Bottom of the lowest band, from local energies, in a base-centred orthorhombic lattice with space group Ama2

A particle in the infinite continuum has H = −∇² + V, where

V = −2 C₁ + 2.5 C₂ + 4 C₃
C₁ = cos y cos z
C₂ = cos y sin z
C₃ = sin x sin y cos z

The coordinates are the phases bᵢ·r of the conventional cell's reciprocal basis, so ∇² = ∂x² + 1.5∂y² + 0.5∂z², with energies in units of ħ²b₁²/2m. Reciprocal vectors G = (h, j, l) have integer entries with j + l even, and |G|² = h² + 1.5j² + 0.5l². Bound the least energy E₀, which is measured from V's mean.

Bounds are rounded outwards (lower ones down, upper ones up). Percentages come from the printed numbers.

Term by term V ≥ −(2×1 + 2.5×1 + 4×1) = −8.5, and subdividing the cell proves V ≥ v = −4.66. To improve on E₀ ≥ −4.66, write H = (∇ + ∇S)†·(∇ + ∇S) + ε, with S real and periodic. Here ε = V + ∇²S − |∇S|² is the local energy of exp(−S). The first term is nonnegative and annihilates exp(−S), so min ε ≤ E₀ ≤ max ε (Barta).

Build S from C₁, C₂ and C₃. Each symmetrized wave C below has −∇²C = tC, so its coefficient in ∇Cᵢ·∇Cⱼ is that in CᵢCⱼ times (tᵢ + tⱼ − t)/2.

wave | t | size at most
C₁ | 2 | 1
C₂ | 2 | 1
C₃ | 3 | 1
C₄ = cos 2z | 2 | 1
C₅ = sin 2z | 2 | 1
C₆ = cos 2x | 4 | 1
C₇ = cos 2x cos 2z | 6 | 1
C₈ = cos 2y | 6 | 1
C₉ = sin x sin 2y | 7 | 1
C₁₀ = cos 2y cos 2z | 8 | 1
C₁₁ = cos 2y sin 2z | 8 | 1
C₁₂ = sin x sin 2y cos 2z | 9 | 1
C₁₃ = sin x sin 2y sin 2z | 9 | 1
C₁₄ = cos 2x cos 2y | 10 | 1
C₁₅ = cos 2x cos 2y cos 2z | 12 | 1

C₁² = 1/4 + (1/4) C₄ + (1/4) C₈ + (1/4) C₁₀, so |∇C₁|² = 1/2 + (1/4) C₄ − (1/4) C₈ − (1/2) C₁₀
C₁C₂ = (1/4) C₅ + (1/4) C₁₁, so ∇C₁·∇C₂ = (1/4) C₅ − (1/2) C₁₁
C₁C₃ = (1/4) C₉ + (1/4) C₁₂, so ∇C₁·∇C₃ = −(1/4) C₉ − (1/2) C₁₂
C₂² = 1/4 − (1/4) C₄ + (1/4) C₈ − (1/4) C₁₀, so |∇C₂|² = 1/2 − (1/4) C₄ − (1/4) C₈ + (1/2) C₁₀
C₂C₃ = (1/4) C₁₃, so ∇C₂·∇C₃ = −(1/2) C₁₃
C₃² = 1/8 + (1/8) C₄ − (1/8) C₆ − (1/8) C₇ − (1/8) C₈ − (1/8) C₁₀ + (1/8) C₁₄ + (1/8) C₁₅, so |∇C₃|² = 3/8 + (1/4) C₄ − (1/8) C₆ + (1/8) C₁₀ − (1/4) C₁₄ − (3/8) C₁₅

For S = s₁C₁ + s₂C₂ + s₃C₃, ε has mean −0.5 s₁² − 0.5 s₂² − 0.375 s₃², and its terms include C₁ times −2 − 2 s₁, C₂ times 2.5 − 2 s₂ and C₃ times 4 − 3 s₃.

The coefficients −1, 1.25 and 4/3 would make ∇²S cancel V. Tuned for a term-by-term estimate, S = −0.47 C₁ + 0.34 C₂ + 0.65 C₃ gives
ε = −0.3266875 − 1.06 C₁ + 1.82 C₂ + 2.05 C₃ − 0.13195 C₄ + 0.0799 C₅ + 0.0528125 C₆ + 0.084125 C₈ − 0.15275 C₉ − 0.0001625 C₁₀ − 0.1598 C₁₁ − 0.3055 C₁₂ + 0.221 C₁₃ + 0.105625 C₁₄ + 0.1584375 C₁₅.
The waves add up to at most 6.383 in size, so E₀ ≥ −6.71, which is no better than v.

Tuned for the true minimum, S = −0.53 C₁ + 0.49 C₂ + 0.78 C₃ gives
ε = −0.48865 − 0.94 C₁ + 1.52 C₂ + 1.66 C₃ − 0.1623 C₄ + 0.12985 C₅ + 0.07605 C₆ + 0.13025 C₈ − 0.2067 C₉ − 0.05565 C₁₀ − 0.2597 C₁₁ − 0.4134 C₁₂ + 0.3822 C₁₃ + 0.1521 C₁₄ + 0.22815 C₁₅.
At (π/2, π/2, π), ε ≈ −2.08, and subdivision proves −2.28 ≤ ε ≤ 2.2 everywhere.

Since min ε is concave in S, it can be maximized numerically, and then proved by subdivision. The listed waves join S in order of their terms' sizes in the last ε above. The shortfall is measured from the upper end of −1.487 ≤ E₀ ≤ −1.486, which Ritz's method and a Schur complement give in 593 fully symmetric functions (the ground state is positive, so it has that symmetry).

waves in S | rounded coefficients of C₁, C₂, C₃ | E₀ ≥ | relative shortfall | time
C₁, C₂ and C₃ | −0.54, 0.48, 0.78 | −2.273 | 53% | 71 ms
+ C₁₂, C₁₃ | −0.67, 0.55, 0.95 | −2.077 | 40% | 0.4 s
+ C₉, C₁₁, C₁₅ | −0.69, 0.64, 0.96 | −2.001 | 35% | 0.7 s
+ C₄, C₅, C₆, C₇, C₈, C₁₀, C₁₄ | −0.69, 0.70, 0.98 | −1.704 | 15% | 0.6 s
+ 15 more from the previous row's ε | −0.74, 0.76, 1.1 | −1.604 | 7.9% | 0.8 s

Add one wave to C₁, C₂ and C₃ and optimize again, for six of the twelve others. C₄ with a rounded coefficient of −0.060 gives E₀ ≥ −2.232 (removing 5.2% of the shortfall), C₉ with −0.031 gives −2.159 (14%), C₁₂ with −0.040 gives −2.191 (10%) and C₁₃ with 0.023 gives −2.209 (8.1%). C₁₁ and C₁₅ each remove little or nothing.

Second-order perturbation theory gives −2²×(1/4)/2 − 2.5²×(1/4)/2 − 4²×(1/8)/3 ≈ −1.948, which is provably too low, by about 31% of |E₀|.